An infinite chain with unequal bonds of SnSe, with a cell of 10.6 bohr and model ions

The chain runs along x with period a = 10.6 bohr, and each cell holds Sn at (0, 0, 0) and Se at (0.4, 0, 0), given as (x/a, y, z) with y and z in bohr. The atoms are clamped model ions, with Z = 4, r_c = 1.1 for Sn, and Z = 6, r_c = 0.85 for Se. They repel as point charges, and attract an electron by −Z[erf(2r/r_c + 2) + erf(2r/r_c − 2)]/2r. Electrons, N = 10 per cell, move in all of three-dimensional space with kinetic energy p²/2 and repulsion 1/r (atomic units). Bound the ground-state energy per cell, e, in the limit of long periodic supercells. Then do the same for a second geometry (zigzag chain), with N = 10. That chain runs along x with period a = 8 bohr, and each cell holds Sn at (0, 1.2, 0) and Se at (1/2, −1.2, 0), given as (x/a, y, z) with y and z in bohr.

Bounds are rounded outwards (lower ones down, upper ones up). Gaps, percentages and bounds on energy differences come from the printed numbers.

From below. Replace the repulsion by erf(r/s)/r with s = 1.7, which is smaller and has a positive Fourier transform. Its energy then lies above its tangent at any reference charge (Onsager). Neutralize each ion by Gaussian clouds ∝ exp(−r²/w²), with the charges Sn 2.2 (w = 2.2) + 1.8 (w = 2.8); Se 6 (w = 1.6). The electrons become independent, and a cloud of charge q adds q erf(r/√(w² + s²))/r to its ion's potential, which makes it short-ranged:

r | 0.5 | 1 | 2 | 3 | 5
Sn | 1.0 | −0.14 | −0.67 | −0.21 | −0.016
Se | 1.4 | −1.4 | −0.68 | −0.14 | −0.0029

The constants per cell are −N/(s√π) = −3.319 for the electrons' self-energy, −9.503 for the clouds', and 0.480 from the leftover repulsions Σqq′ erfc(d/√(w² + w′² + s²))/d between sites at distance d. They come from these pairs, at unrounded d:

pair | d | number per cell | energy
Sn–Se | 4.240 | 1 | 0.446
Sn–Se | 6.360 | 1 | 0.034
others | – | – | 0.0003

Neumann walls can only lower the levels, so cut space at a centred tube of cross-section 12 × 12. Outside it the potential exceeds −0.0040, so nothing there lies below the Fermi level, −0.117. Each screened ion's potential is negative from the walls on, so adding its mirror images lowers the potential inside and makes it periodic. Those bands are certified with 4581 cosine and plane waves, where a Schur complement for the others costs 0.0040, and on 12 k-points, where concavity in k costs 0.0030. With both allowances they sum to at least −2.925, and the occupied ones, with all but the farthest waves' part of that complement, are:

band | parity | near k = 0 | sampled range | electrons | energy
1 | even in y, even in z | −0.639 | −0.639 to −0.638 | 2 | −1.276
2 | even in y, even in z | −0.304 | −0.328 to −0.304 | 2 | −0.633
3 | even in y, even in z | −0.189 | −0.189 to −0.117 | 2 | −0.309
4 | odd in y, even in z | −0.178 | −0.178 to −0.173 | 2 | −0.351
5 | even in y, odd in z | −0.178 | −0.178 to −0.173 | 2 | −0.351
The energies total −2.920. Concavity, the farthest waves and rounding take off another 0.005.

From above. Take Bloch orbitals that vanish on the walls (3968 waves, periodic parts frozen around each of 4 k-points). Confining the electric field to the tube can only raise its energy (Thomson), which bounds the electrostatics by an Ewald sum over mirror images, whose cores only repel. The freezing damps exchange at separation r by no more than a factor 1 − (r/23)², and what lies beyond is negative and dropped.

trial state | kinetic | ions and Hartree ≤ | exchange ≤ | e ≤ | time
unpolarized | 4.147 | −14.070 | −2.677 | −12.60 | 4 s

The lower bound depends on the clouds as follows, each with its own s. The sums list the three constants in the order above, and gaps are relative to the trial state's exchange energy.

clouds | s | constants + bands | e ≥ | gap to −12.60, over 2.677 | time
points (w = 0) | 2.5 | −2.257 − 11.735 + 0.094 − 3.056 | −16.96 | 163% | 16 s
Sn 4 (w = 2.5); Se 6 (w = 1.6) | 1.7 | −3.319 − 9.478 + 0.483 − 2.954 | −15.27 | 100% | 17 s
Sn 2.2 (w = 2.2) + 1.8 (w = 2.8); Se 6 (w = 1.6) | 1.7 | −3.319 − 9.503 + 0.480 − 2.925 | −15.27 | 100% | 16 s

At fixed clouds, s trades two losses, measured here in the best trial state: the dropped repulsion erfc(r/s)/r, mirror images included, and the energy of the density's fluctuations about its mean.

s | dropped repulsion | fluctuations | constants + bands | e ≥
0.77 | 0.249 | 4.86 | −7.327 − 11.029 + 0.300 − 0.599 | −18.66
1.2 | 0.605 | 2.46 | −4.702 − 10.380 + 0.364 − 1.233 | −15.96
1.7 | 1.19 | 1.34 | −3.319 − 9.503 + 0.480 − 2.925 | −15.27
2.1 | 1.74 | 0.902 | −2.687 − 8.796 + 0.608 − 4.698 | −15.58
2.5 | 2.34 | 0.638 | −2.257 − 8.125 + 0.765 − 6.561 | −16.18

The walls can also be moved in. The spreads are the electrons' uncertified rms y and z.

tube | potential outside ≥ | e ≥ (Neumann) | spread | e ≤ (Dirichlet) | spread
7 × 7 | −0.18 | −15.65 | some at the floor | −12.10 | 1.22, 1.22
10 × 10 | −0.019 | −15.30 | 1.41, 1.41 | −12.56 | 1.37, 1.37
12 × 12 | −0.0040 | −15.27 | 1.38, 1.38 | −12.60 | 1.41, 1.41

So −15.27 ≤ e ≤ −12.60, a gap of 0.267 per electron. Per cell it is 100% of the trial exchange energy and 21% of the upper bound's size. Narrowing the tube to 7 × 7 costs 0.38 below and 0.50 above, and there the proved floor outside, which is not sharp, limits the Fermi level. At s = 1.7 the two losses make up 44.6% and 50.2% of the gap, and the band sum's allowances 0.3%, which leaves 4.9% for the rest.

The second chain. With s = 1.7 and the clouds Sn 2.2 (w = 2.4) + 1.8 (w = 2.5); Se 6 (w = 1.6), the pair terms include 0.525 from 2 Sn–Se at 4.665 and 0.007 from 1 Sn–Sn at 8.000. In a tube of 14 × 12, the floor outside is −0.0041 and the bands fill to −0.113:

band | parity | near k = 0 | sampled range | electrons | energy
1 | even in z | −0.640 | −0.640 to −0.630 | 2 | −1.270
2 | even in z | −0.279 | −0.365 to −0.279 | 2 | −0.657
3 | even in z | −0.257 | −0.257 to −0.208 | 2 | −0.459
4 | odd in z | −0.186 | −0.186 to −0.165 | 2 | −0.352
5 | even in z | −0.133 | −0.133 to −0.113 | 2 | −0.242
The energies total −2.980. Concavity, the farthest waves and rounding take off another 0.004.

trial state | kinetic | ions and Hartree ≤ | exchange ≤ | e ≤ | time
unpolarized | 4.171 | −14.090 | −2.693 | −12.61 | 6 s

clouds | s | constants + bands | e ≥ | gap to −12.61, over 2.693 | time
points (w = 0) | 2.5 | −2.257 − 11.735 + 0.086 − 3.091 | −17.00 | 163% | 16 s
Sn 4 (w = 2.5); Se 6 (w = 1.6) | 1.7 | −3.319 − 9.478 + 0.561 − 3.056 | −15.30 | 100% | 17 s
Sn 2.2 (w = 2.4) + 1.8 (w = 2.5); Se 6 (w = 1.6) | 1.7 | −3.319 − 9.519 + 0.532 − 2.984 | −15.29 | 100% | 15 s

s | dropped repulsion | fluctuations | constants + bands | e ≥
0.77 | 0.253 | 4.85 | −7.327 − 11.046 + 0.302 − 0.601 | −18.68
1.2 | 0.616 | 2.45 | −4.702 − 10.397 + 0.383 − 1.246 | −15.97
1.7 | 1.22 | 1.34 | −3.319 − 9.519 + 0.532 − 2.984 | −15.29
2.1 | 1.80 | 0.897 | −2.687 − 8.811 + 0.699 − 4.824 | −15.63
2.5 | 2.44 | 0.635 | −2.257 − 8.139 + 0.907 − 6.786 | −16.28

tube | potential outside ≥ | e ≥ (Neumann) | spread | e ≤ (Dirichlet) | spread
9 × 7 | −0.17 | −15.61 | some at the floor | −12.18 | 1.70, 1.22
12 × 10 | −0.019 | −15.32 | 1.86, 1.39 | −12.57 | 1.84, 1.37
14 × 12 | −0.0041 | −15.29 | 1.83, 1.37 | −12.61 | 1.88, 1.41

So −15.29 ≤ e ≤ −12.61, a gap of 0.268 per electron. Per formula unit, the second energy minus the first lies between −2.69 and 2.66, though the upper bounds alone differ by −0.01.